Is the ground state in a magnetic field rotationally symmetric?

(a) A particle in the plane has H = −∇² − BL + B²r²/4 + v, with L its angular momentum, B = 3 and v = 2r⁴ − 8r². Let E(m) be its lowest energy with L = m. Without a field the ground state has m = 0. Prove or refute that it still has.
(b) As in (a), with B = 4.
(c) As in (a), with B = 6.

Bounds are rounded outwards (lower ones down, upper ones up). Differences and percentages come from the rounded numbers as printed.

(a) For ψ = rᵐe^(imθ)f(r) with m ≥ 0, f is a radial function in 2m + 2 dimensions with V = v + B²r²/4 − mB, and E(−m) = E(m) + 2mB.

For m = 2, V = 2r⁴ − 23r²/4 − 6. Take f = φ = r^(3/2) e^(−5r²/4), so that f′/φ = 3/(2r) − 5r/2. Averaging over the normalized φ², ⟨rⁿ⁺²⟩/⟨rⁿ⟩ = (n + 9)/5, so ⟨1/r²⟩ = 5/7, ⟨r²⟩ = 9/5 and ⟨r⁴⟩ = 99/25. Then
  kinetic = ⟨25r²/4 − 15/2 + 9/(4r²)⟩ = 45/4 − 15/2 + 45/28 = 75/14
  potential = ⟨2r⁴ − 23r²/4 − 6⟩ = 198/25 − 207/20 − 6 = −843/100
and E(2) ≤ 75/14 − 843/100 = −2151/700 < −3.07.

For m = 0, V = 2r⁴ − 23r²/4. For real W(r), integrating ‖ψ′ + Wψ‖² by parts gives H = A†A + U, with A = d/dr + W and U = V + div W − W², where div W = W′ + W/r (it is enough to treat ψ that vanish near r = 0). As A†A ≥ 0, E(0) ≥ inf U, and a number lies under U if the difference can be written with no negative term. With W = ar², U = (2 − a²)r⁴ − 23r²/4 + 3ar, and inf U is largest near a = 0.711. For W = 2r²/3,
  div W = 2r and W² = 4r⁴/9
  U = 14r⁴/9 − 23r²/4 + 2r
  U + 11/4 = 14r⁴/9 − 23r²/4 + 2r + 11/4 = r(r − 5/4)²(14r/9 + 35/9) + (37/24)(r − 4/3)² + 5r/144 + 1/108 ≥ 0
so E(0) ≥ −11/4 = −2.75.

So the claim is false. Uncertified, the levels for m = 0 to 4 are −1.391, −2.788, −3.178, −2.877 and −2.033. The proved E(0) − E(2) ≥ −2.75 + 3.07 = 0.32 is 18% of the numerical difference.

(b) For m = 3, V = 2r⁴ − 4r² − 12. Take f = φ = r^(3/2) e^(−3r²/2), so that f′/φ = 3/(2r) − 3r. Averaging over the normalized φ², ⟨rⁿ⁺²⟩/⟨rⁿ⟩ = (n + 11)/6, so ⟨1/r²⟩ = 2/3, ⟨r²⟩ = 11/6 and ⟨r⁴⟩ = 143/36. Then
  kinetic = ⟨9r² − 9 + 9/(4r²)⟩ = 33/2 − 9 + 3/2 = 9
  potential = ⟨2r⁴ − 4r² − 12⟩ = 143/18 − 22/3 − 12 = −205/18
and E(3) ≤ 9 − 205/18 = −43/18 < −2.38.

For m = 0, V = 2r⁴ − 4r². With W = ar², U = (2 − a²)r⁴ − 4r² + 3ar, and inf U is largest near a = 0.987. For W = r²,
  div W = 3r and W² = r⁴
  U = r⁴ − 4r² + 3r
  U + 1/8 = r⁴ − 4r² + 3r + 1/8 = (r − 7/6)²(r² + 7r/3 + 1/12) + r/54 + 5/432 ≥ 0
so E(0) ≥ −1/8 > −0.13.

So the claim is false. Uncertified, the levels for m = 0 to 5 are 0.330, −1.407, −2.250, −2.461, −2.170 and −1.456. The proved E(0) − E(3) ≥ −0.13 + 2.38 = 2.25 is 81% of the numerical difference.

(c) For m = 5, V = 2r⁴ + r² − 30. Take f = φ = r² e^(−2r²), so that f′/φ = 2/r − 4r. Averaging over the normalized φ², ⟨rⁿ⁺²⟩/⟨rⁿ⟩ = (n + 16)/8, so ⟨1/r²⟩ = 4/7, ⟨r²⟩ = 2 and ⟨r⁴⟩ = 9/2. Then
  kinetic = ⟨16r² − 16 + 4/r²⟩ = 32 − 16 + 16/7 = 128/7
  potential = ⟨2r⁴ + r² − 30⟩ = 9 + 2 − 30 = −19
and E(5) ≤ 128/7 − 19 = −5/7 < −0.71.

For m = 0, V = 2r⁴ + r². With W = ar, U = 2r⁴ + (1 − a²)r² + 2a, and inf U is largest near a = 1.80. For W = 2r,
  div W = 4 and W² = 4r²
  U = 2r⁴ − 3r² + 4
  U − 23/8 = 2r⁴ − 3r² + 9/8 = 2(r² − 3/4)² ≥ 0
so E(0) ≥ 23/8 > 2.87.

So the claim is false. Uncertified, the levels for m = 0 to 5 are 3.448, 1.661, 0.428, −0.358, −0.765 and −0.838. The proved E(0) − E(5) ≥ 2.87 + 0.71 = 3.58 is 84% of the numerical difference.